An electron in a ring with a magnetic field: local-energy bounds

In effective atomic units, H = ½(−i∇ + A)² acts in the 2D continuum region 1 < r < 2, with ψ = 0 on both walls. The vector potential A_φ = r describes a uniform field B = 2. States go as e^(imφ). Bound E, the second level with m = −2, from both sides. Levels are counted within that sector.

Bounds, including intermediate ones, are rounded outwards (lower ones down, upper ones up). Gaps and shortfalls come from the printed numbers.

Here ½(m/r + A_φ)² = 2/r² − 2 + ½r². Since −2 + ½r² ≥ −1.5, and the second level without it is at least 20.65, E ≥ 19.15.

Put r = 1 + x and write the radial function as f(x). On 0 < x < 1,
  Hf = [−(1 + 2x + x²)f″ − (1 + x)f′ + (1 − 4x + 2x² + 4x³ + x⁴)f]/(2 + 4x + 2x²).
The boundary conditions are f(0) = 0 and f(1) = 0. Any such f with one simple node and a bounded local energy e = Hf/f is the second eigenfunction of H − e, with eigenvalue 0, so E lies between the extremes of e. The node is put at x = 1/2. For e to stay finite, f needs f″(0) = −f′(0), f″(1) = −½f′(1) and f″(1/2) = −(2/3)f′(1/2).

The simplest choice is f = 502x − 251x² − 4552x³ + 8273x⁴ − 4752x⁵ + 780x⁶ = x(1 − x)(1 − 2x)(502 + 1255x − 1791x² + 390x³). Then e = (28818 + 54203x + 6793x² − 1968x³ + 380x⁴ − 5129x⁵ − 231x⁶ + 390x⁷)/(1004 + 4518x + 2442x² − 3874x³ − 2022x⁴ + 780x⁵), which is least near x = 0.49 and greatest at x = 1, so 17.4 ≤ E ≤ 29.3.

Degree 9 allows:
  f = x(1 − x)(1 − 2x)(34 + 85x − 20x² − 152x³ − 2x⁴ + 133x⁵ − 54x⁶) = 34x − 17x² − 207x³ + 78x⁴ + 414x⁵ − 165x⁶ − 457x⁷ + 428x⁸ − 108x⁹,
  f′ = 34 − 34x − 621x² + 312x³ + 2070x⁴ − 990x⁵ − 3199x⁶ + 3424x⁷ − 972x⁸,
  f″ = −34 − 1242x + 936x² + 8280x³ − 4950x⁴ − 19194x⁵ + 23968x⁶ − 7776x⁷,
  (2 + 4x + 2x²)·Hf = 1344x + 2084x² − 8672x³ − 13920x⁴ + 19388x⁵ + 21049x⁶ − 20055x⁷ − 7208x⁸ + 5768x⁹ − 705x¹⁰ + 1039x¹¹ − 4x¹² − 108x¹³,
  e = (1344 + 6116x + 6988x² − 5188x³ − 10152x⁴ + 969x⁵ + 3156x⁶ + 322x⁷ + 422x⁸ − 83x⁹ − 54x¹⁰)/(68 + 306x + 368x² − 214x³ − 652x⁴ − 46x⁵ + 420x⁶ + 50x⁷ − 108x⁸).
Expand both polynomials in x^j(1 − x)^(10 − j):
j | numerator | denominator | ratio
0 | 1344 | 68 | 19.765
1 | 19556 | 986 | 19.834
2 | 122512 | 6182 | 19.818
3 | 432172 | 21906 | 19.728
4 | 945180 | 48138 | 19.635
5 | 1331741 | 67848 | 19.628
6 | 1216157 | 61516 | 19.770
7 | 704368 | 35212 | 20.004
8 | 245106 | 12208 | 20.077
9 | 46356 | 2352 | 19.709
10 | 3840 | 192 | 20.000
The denominators are positive, so f has no other zero and e is a weighted mean of the ratios. Rows 5 and 8, rounded outwards, prove 19.628 ≤ E ≤ 20.078. Subdivision sharpens that to 19.711 ≤ E ≤ 20.000, with e least near x = 0.36.

The next level in the sector is Δ ≈ 24.7 higher. Polynomials that share a numerical solution's node, near x = 0.4991, are fitted to flatten e about its energy. Checked exactly, they give:
degree | lower | upper | gap/Δ | seconds
8 | 19.38 | 20.12 | 0.030 | 0.02
10 | 19.798 | 19.835 | 0.0015 | 0.02
12 | 19.81734 | 19.81811 | 3.1e-5 | 0.03
14 | 19.817742 | 19.817754 | 4.9e-7 | 0.05

At E ≈ 19.82 the eigenfunction's series begins x − 0.5x² − 6.11x³ + 2.47x⁴ + 11.3x⁵, and f/34 begins x − 0.5x² − 6.09x³ + 2.29x⁴ + 12.2x⁵. The printed f of degree 9 has ⟨r⟩ ≈ 1.500, against 1.500 for the eigenfunction (both uncertified). Its bounds are 0.012 Δ apart, while its mean energy is only 6.1e-6 Δ below E (from unrounded values). With the node held at 1/2, the fit of degree 14 gives only 19.71 ≤ E ≤ 19.92, a gap of 0.0085 Δ. The comparison bound falls short of the best upper bound by 0.027 Δ (potential's minimum).

Local-energy bounds on the lowest level at five values of m:
m | lower | upper
1 | 7.247 | 7.248
0 | 6.012 | 6.013
−1 | 5.247 | 5.248
−2 | 4.947 | 4.948
−3 | 5.106 | 5.107
So E lies above the lowest levels of m = 1, 0, −1, −2 and −3.